Masses 1, 5 and 10 with charges 2, 1 and 2 in a 2D trap, at coupling 0.2

In the 2D continuum (ħ = 1), with no exchange symmetry imposed,
H = p₁²/2 + p₂²/10 + p₃²/20 + r₁² + r₂²/2 + r₃² + 0.4/r₁₂ + 0.8/r₁₃ + 0.4/r₂₃.
Bound the lowest energy E.

Final and intermediate bounds are rounded outwards (lower ones down, upper ones up), with their coefficients rounded in the safe direction. Gaps come from the printed bounds.

1. No repulsion. Dropping the positive repulsion leaves independent oscillators, so E ≥ (√2 + √5/5 + √5/5) ≥ 2.308.

2. Tangents. By convexity in r², g/r ≥ 3g/(2d) − gr²/(2d³):
d = 1.3: 0.4/r₁₂ ≥ 0.4615 − 0.183r₁₂²/2
d = 1.2: 0.8/r₁₃ ≥ 1 − 0.463r₁₃²/2
d = 1.1: 0.4/r₂₃ ≥ 0.5454 − 0.301r₂₃²/2
The potential is then at least 2.0069 + Σ Kᵢⱼrᵢ·rⱼ/2, with K = [1.354, 0.183, 0.463; 0.183, 0.516, 0.301; 0.463, 0.301, 1.236].

3. A sum of squares. For symmetric B and the mass matrix M, Σ ‖(∇ⱼ + (Br)ⱼ)ψ‖²/(2mⱼ) ≥ 0 says that the kinetic energy plus r·BM⁻¹Br/2 is at least Σ Bᵢᵢ/mᵢ. B = [1.15, 0.12, 0.31; 0.12, 1.53, 0.42; 0.31, 0.42, 3.3] leaves
K − BM⁻¹B = [0.01901, −0.00474, −0.00588; −0.00474, 0.01578, −0.00332; −0.00588, −0.00332, 0.01562],
which is diagonally dominant, hence nonnegative. Dropping it, E ≥ 2.0069 + (1.15 + 1.53/5 + 3.3/10) ≥ 3.792.

4. A Gaussian trial state. In exp(−r·Cr/20), ⟨pᵢ²⟩ = Cᵢᵢ/10, and each Cartesian component has the covariance 5C⁻¹. A component of rᵢⱼ has the variance σ² = 5(C⁻¹ᵢᵢ + C⁻¹ⱼⱼ − 2C⁻¹ᵢⱼ), and ⟨1/rᵢⱼ⟩ = √(π/2)/σ. Take C = [11, 2, 4; 2, 13, 5; 4, 5, 28], whose leading minors are 11, 139, 3489, with C⁻¹ = [339, −36, −42; −36, 292, −47; −42, −47, 139]/3489.
Kinetic energy: 0.05(11 + 13/5 + 28/10) = 0.82
Trap: 5(2·339 + 292 + 2·139)/3489 ≤ 1.7885
Repulsion: √(348.9π)·(0.4/√703 + 0.8/√562 + 0.4/√525) ≤ 2.1947
So E ≤ 0.82 + 1.7885 + 2.1947 ≤ 4.804.

Result: 3.792 ≤ E ≤ 4.804. The gap is 40.5% of the trial energy's rise above step 1, 2.496.

Second case. With no exchange symmetry imposed,
H = p₁²/2 + p₂²/10 + p₃²/20 + r₁² + r₂²/2 + r₃² + 1/r₁₂ + 2/r₁₃ + 1/r₂₃.

1. No repulsion. As in the last case.

2. Tangents. By convexity in r², g/r ≥ 3g/(2d) − gr²/(2d³):
d = 1.5: 1/r₁₂ ≥ 1 − 0.297r₁₂²/2
d = 1.4: 2/r₁₃ ≥ 2.1428 − 0.729r₁₃²/2
d = 1.4: 1/r₂₃ ≥ 1.0714 − 0.365r₂₃²/2
The potential is then at least 4.2142 + Σ Kᵢⱼrᵢ·rⱼ/2, with K = [0.974, 0.297, 0.729; 0.297, 0.338, 0.365; 0.729, 0.365, 0.906].

3. A sum of squares. B = [0.95, 0.23, 0.6; 0.23, 1.1, 0.52; 0.6, 0.52, 2.17] leaves
K − BM⁻¹B = [0.02492, −0.0033, 0.00488; −0.0033, 0.01606, −0.00024; 0.00488, −0.00024, 0.02103],
which is diagonally dominant, hence nonnegative. Dropping it, E ≥ 4.2142 + (0.95 + 1.1/5 + 2.17/10) ≥ 5.601.

4. A Gaussian trial state. Take C = [9, 3, 6; 3, 9, 6; 6, 6, 20], whose leading minors are 9, 72, 1008, with C⁻¹ = [144, −24, −36; −24, 144, −36; −36, −36, 72]/1008.
Kinetic energy: 0.05(9 + 9/5 + 20/10) = 0.64
Trap: 5(2·144 + 144 + 2·72)/1008 ≤ 2.8572
Repulsion: √(100.8π)·(1/√336 + 2/√288 + 1/√288) ≤ 4.1167
So E ≤ 0.64 + 2.8572 + 4.1167 ≤ 7.614.

Result: 5.601 ≤ E ≤ 7.614. The gap is 37.9% of the trial energy's rise above step 1, 5.306.